Grand potential of free fermions on a two-dimensional net with coordination 3, 5 and 6 at T = 1

The infinite net has sites A, B and C in each cell (r₁,r₂). The bonds are A–A(0,1), A–B(−1,0), A–C, A–C(0,−1), B–C, B–C(0,−1), C–C(0,1) and their translates, where a bare letter means cell 0. Spinless fermions hop with the one-particle matrix h, whose elements are −1 on every bond, with site energies 1 measured from the chemical potential. With Boltzmann's constant 1, bound W = 1/2 − T ln 2 − Ω, where Ω is the grand potential per site.

Bounds are rounded outwards (lower ones down, upper ones up), and the gaps between them come from the printed numbers.

Over h's eigenvalues ε, Ω = ⟨ε⟩/2 − T⟨ln 2cosh(ε/2T)⟩. So W is the mean of g(x) = ln cosh((1/2)√x) over the spectrum of x = h². As a sum of T ln(1 + x/ν²) over Matsubara frequencies ν, g has derivatives of alternating sign. The absolute entries of h map the site weights (6, 4, 7) to (36, 24, 41), at most 6 times as much, so x ≤ 36.

Summing the squares in a row of hᵏ gives the diagonal of h²ᵏ.
At A, h²: 6×1² = 6; h⁴: 6² + 4×2² + 10×1² = 62; h⁶: 2×11² + 4×10² + 2×3² + 7×2² + 16×1² = 704; h⁸: 62² + 2×28² + 24² + 22² + 2×15² + 2×14² + 4×13² + 2×9² + 2×4² + 10×3² + 11×2² + 14×1² = 8332.
At B, h²: 4×1² = 4; h⁴: 4² + 2×2² + 12×1² = 36; h⁶: 10² + 2×9² + 8² + 7×2² + 16×1² = 370; h⁸: 36² + 24² + 22² + 4×14² + 2×13² + 4×9² + 2×8² + 2×4² + 6×3² + 9×2² + 14×1² = 4066.
At C, h²: 7×1² = 7; h⁴: 7² + 2×2² + 10×1² = 67; h⁶: 4×10² + 3×9² + 2×3² + 8×2² + 14×1² = 707; h⁸: 67² + 2×28² + 6×14² + 2×12² + 2×9² + 2×5² + 2×4² + 12×3² + 12×2² + 14×1² = 7935.

For k = 0, 1, …, the moments mₖ = ⟨xᵏ⟩ begin 1, 17/3, 55, 1781/3, 20333/3, 80389, 980967, 36720827/3. The means of (36 − x)xᵏ begin 91/3, 149, 4159/3, 43783/3, 163607, 1913037.

A Gauss, Radau or Lobatto rule replaces the spectrum by a few weighted nodes with the same moments up to order K, fixing none, one or both ends of x's range as nodes. The others are the roots of a polynomial that is orthogonal under the weight which vanishes at those ends. The rule integrates a Hermite interpolant of g, whose remainder has one sign, so rules with a node at 0 give lower bounds and the others upper bounds.
K = 1: Lobatto gives (91/108) g(0) + (17/108) g(36), so W ≥ 0.363.
   Gauss gives g(17/3), so W ≤ 0.586.
K = 2: Radau gives (206/495) g(0) + (289/495) g(165/17), so W ≥ 0.530.
   Radau gives 0.9757 g(447/91) + (206/8487) g(36) ≈ 0.506 + 0.056, so W ≤ 0.562.
K = 3: Lobatto gives 0.3978 g(0) + 0.59988 g(4159/447) + 0.002368 g(36) ≈ 0 + 0.5268 + 0.0055, so W ≥ 0.5323.
   Gauss, from the roots of 103x² − 1269x + 1526, gives 0.55131 g(1.3506) + 0.44869 g(10.970) ≈ 0.0883 + 0.4481, so W ≤ 0.5364.
K = 4: Radau, from the roots of 763x² − 12949x + 45746, gives 0.313324 g(0) + 0.366410 g(5.01432) + 0.320266 g(11.9568) ≈ 0 + 0.19336 + 0.34166, so W ≥ 0.53502.
   Radau, from the roots of 8933x² − 106259x + 113686, gives 0.5304805 g(1.188680) + 0.4691550 g(10.70643) + 0.0003645 g(36) ≈ 0.075201 + 0.459825 + 0.000842, so W ≤ 0.53587.
K = 5: Lobatto, from the roots of 227372x² − 3730349x + 12437345, gives 0.3052 g(0) + 0.352175 g(4.65469) + 0.3425646 g(11.75168) + 4.698×10⁻⁵ g(36) ≈ 0 + 0.174326 + 0.360660 + 0.000108, so W ≥ 0.53509.
   Gauss, from the roots of 8600x³ − 175543x² + 880189x − 438406, gives 0.419424 g(0.558613) + 0.351585 g(7.22820) + 0.2289906 g(12.62516) ≈ 0.028630 + 0.252047 + 0.254564, so W ≤ 0.53525.

Gaps are relative to the last row's midpoint, W ≈ 0.535.
K | W ≥ | W ≤ | gap/W
6 | 0.535199 | 0.535228 | 0.0054%
7 | 0.5352021 | 0.5352083 | 0.0012%
8 | 0.5352065 | 0.5352078 | 0.00024%
9 | 0.53520665 | 0.53520693 | 5.2×10⁻⁵%
These rules and 20 exact moments took 0.1 s. The high-temperature series begins 17/24 − 55/192 + 1781/8640 − 345661/1935360 ≈ 0.4494. At K = 8, knowing only x ≤ 72 gives W ≤ 0.5352080, and having no ceiling W ≤ 0.5352083, which multiply the gap by 1.2 and 1.4.

Now reverse the hopping's sign on the bond B–C and its translates.
At A, h²: 6×1² = 6; h⁴: 6² + 3×2² + 10×1² = 58; h⁶: 2×11² + 2×10² + 2×8² + 2×5² + 8×3² + 4×2² + 8×1² = 716.
At B, h²: 4×1² = 4; h⁴: 4² + 2×3² + 2² + 10×1² = 48; h⁶: 2×13² + 12² + 10² + 2×6² + 2×4² + 4×3² + 4×2² + 12×1² = 750.
At C, h²: 7×1² = 7; h⁴: 7² + 2×3² + 4×2² + 8×1² = 91; h⁶: 17² + 2×16² + 2×13² + 2×8² + 2×5² + 2×4² + 4×3² + 6×2² + 10×1² = 1419.
The moments become 1, 17/3, 197/3, 2885/3, 47597/3, 837847/3, …, first differing at m₂. With the same K for both models, it takes K = 3 to prove that this raises Ω, by W ≤ 0.5253 against the old bound, W ≥ 0.5323.